Temple and Lehmann bounds for the Gaussian well in the s wave

In the continuum in three dimensions, H = −∇² + V(r) (ħ = 1, mass ½), with V(r) = −400e^(−r²). Bound the lowest level E with ℓ = 0, using N-term polynomials in r times r e^(−6r) or in r² times r e^(−9r²) as reduced radial functions. Errors are relative to the binding energy.

Bounds are rounded outwards (lower ones down, upper ones up), and Temple's parameter ρ is rounded down. Errors and the gap come from the printed numbers.

Temple's bound, E ≥ ⟨H⟩ − σ²/(ρ − ⟨H⟩) with σ² = ⟨H²⟩ − ⟨H⟩², follows from (H − E)(H − ρ) ≥ 0. It needs a ρ above ⟨H⟩ and no higher than the rest of this sector's spectrum. Interval arithmetic shows V ≥ −37.51 − 366.0371 sech²(1.1r). That Pöschl–Teller potential, a constant plus α²s(s − 1)/sinh²(αr) − α²b(b + 1) sech²(αr) with α = 1.1, s = 1 and b = 16.9, adds −α²(b − s − 2n)² to that constant for n nodes. It therefore has its second level at −37.51 − (1.1·13.9)² ≈ −271.29, so take ρ = −272. For reference, node counting gives −341.895215 < E < −341.895214. The tables give the N-term Ritz upper bound, that state's variance and Temple bound, and Lehmann's lower bound. Brackets give errors from the middle of the node count's interval.

For u = r e^(−6r), Hu/u = 12/r − 36 − 400e^(−r²). ⟨1/r⟩ = 6 and ⟨e^(−r²)⟩ ≈ 0.924371, so ⟨H⟩ ≈ −333.748. The square is 144/r² − 864/r + 1296 − 9600e^(−r²)/r + 28800e^(−r²) + 160000e^(−2r²), so ⟨H²⟩ ≈ 10368 − 5184 + 1296 − 55352 + 26622 + 137781 ≈ 115531 and σ² ≈ 4143. Temple subtracts 4143/61.75 ≈ 67.09.
With u normalized and ru added, the matrices of 1, H and H² are S ≈ [[1, 0.25], [0.25, 0.0833333]], H ≈ [[−333.748, −84.8522], [−84.8522, −26.5095]] and G ≈ [[115531, 28427.4], [28427.4, 8665.81]]. From the unrounded entries, Ritz's equation is λ² + 570.999λ + 79086.0 ≈ 0. Lehmann's bound, the best Temple bound in the span, is the root below ρ of det(G − ρH − λ(H − ρS)), here λ² − 101.404λ − 158907 ≈ 0.
N | Ritz | its σ² | its Temple bound | Lehmann
1 | −333.7 (2.4%) | 4140 | −401 (17%) | −401 (17%)
2 | −334.7 (2.1%) | 2500 | −375 (9.7%) | −351.2 (2.7%)
3 | −340.7 (0.35%) | 255 | −344.5 (0.76%) | −343.5 (0.47%)
4 | −341.47 (0.12%) | 574 | −349.8 (2.3%) | −343.5 (0.47%)
6 | −341.803 (0.027%) | 32.4 | −342.27 (0.11%) | −342.04 (0.042%)
8 | −341.879 (0.0047%) | 41.96 | −342.48 (0.17%) | −341.978 (0.024%)
At N = 8 (1.3 s), the Ritz state's innermost 1% of probability carries 85% of σ², and its outermost 1% carries 3%.

For u = r e^(−9r²), Hu/u = 54 − 324r² − 400e^(−r²). ⟨r²⟩ = 1/12 ≈ 0.083333333 and ⟨e^(−r²)⟩ = 54√38/361 ≈ 0.92210071, so ⟨H⟩ ≈ −341.840284. The square is 2916 − 34992r² + 104976r⁴ − 43200e^(−r²) + 259200r²e^(−r²) + 160000e^(−2r²), so ⟨H²⟩ ≈ 2916.0000 − 2916.0000 + 1215.0000 − 39834.7507 + 18869.0924 + 136610.3949 ≈ 116859.737 and σ² ≈ 4.957. Temple subtracts 4.957/69.84 ≈ 0.07098.
Adding r²u gives S ≈ [[1, 0.0833333], [0.0833333, 0.0115741]], H ≈ [[−341.84, −28.369], [−28.369, −3.60228]] and G ≈ [[116860, 9666.43], [9666.43, 1136.04]]. From the unrounded entries, Ritz's equation is λ² + 611.40957λ + 92146.648 ≈ 0. Lehmann's is λ² + 606.32618λ + 90406.629 ≈ 0.
N | Ritz | its σ² | its Temple bound | Lehmann
1 | −341.840 (0.016%) | 4.96 | −341.912 (0.0049%) | −341.912 (0.0049%)
2 | −341.881 (0.0042%) | 1.90 | −341.909 (0.0040%) | −341.909 (0.0040%)
3 | −341.895163 (0.000015%) | 0.0120 | −341.89534 (0.000037%) | −341.89533 (0.000034%)
4 | −341.8952009 (4.0×10⁻⁶%) | 0.00361 | −341.895253 (0.000011%) | −341.895252 (0.000011%)
At N = 4, the Ritz state's innermost 1% of probability carries 2% of σ², and its outermost 1% carries 57%. The node count's ρ = −269.7 would take Lehmann's bound to −341.895250 (0.000010%).

With ρ = −272, the tables give at best −341.895252 ≤ E ≤ −341.8952009, a gap of 0.000015%.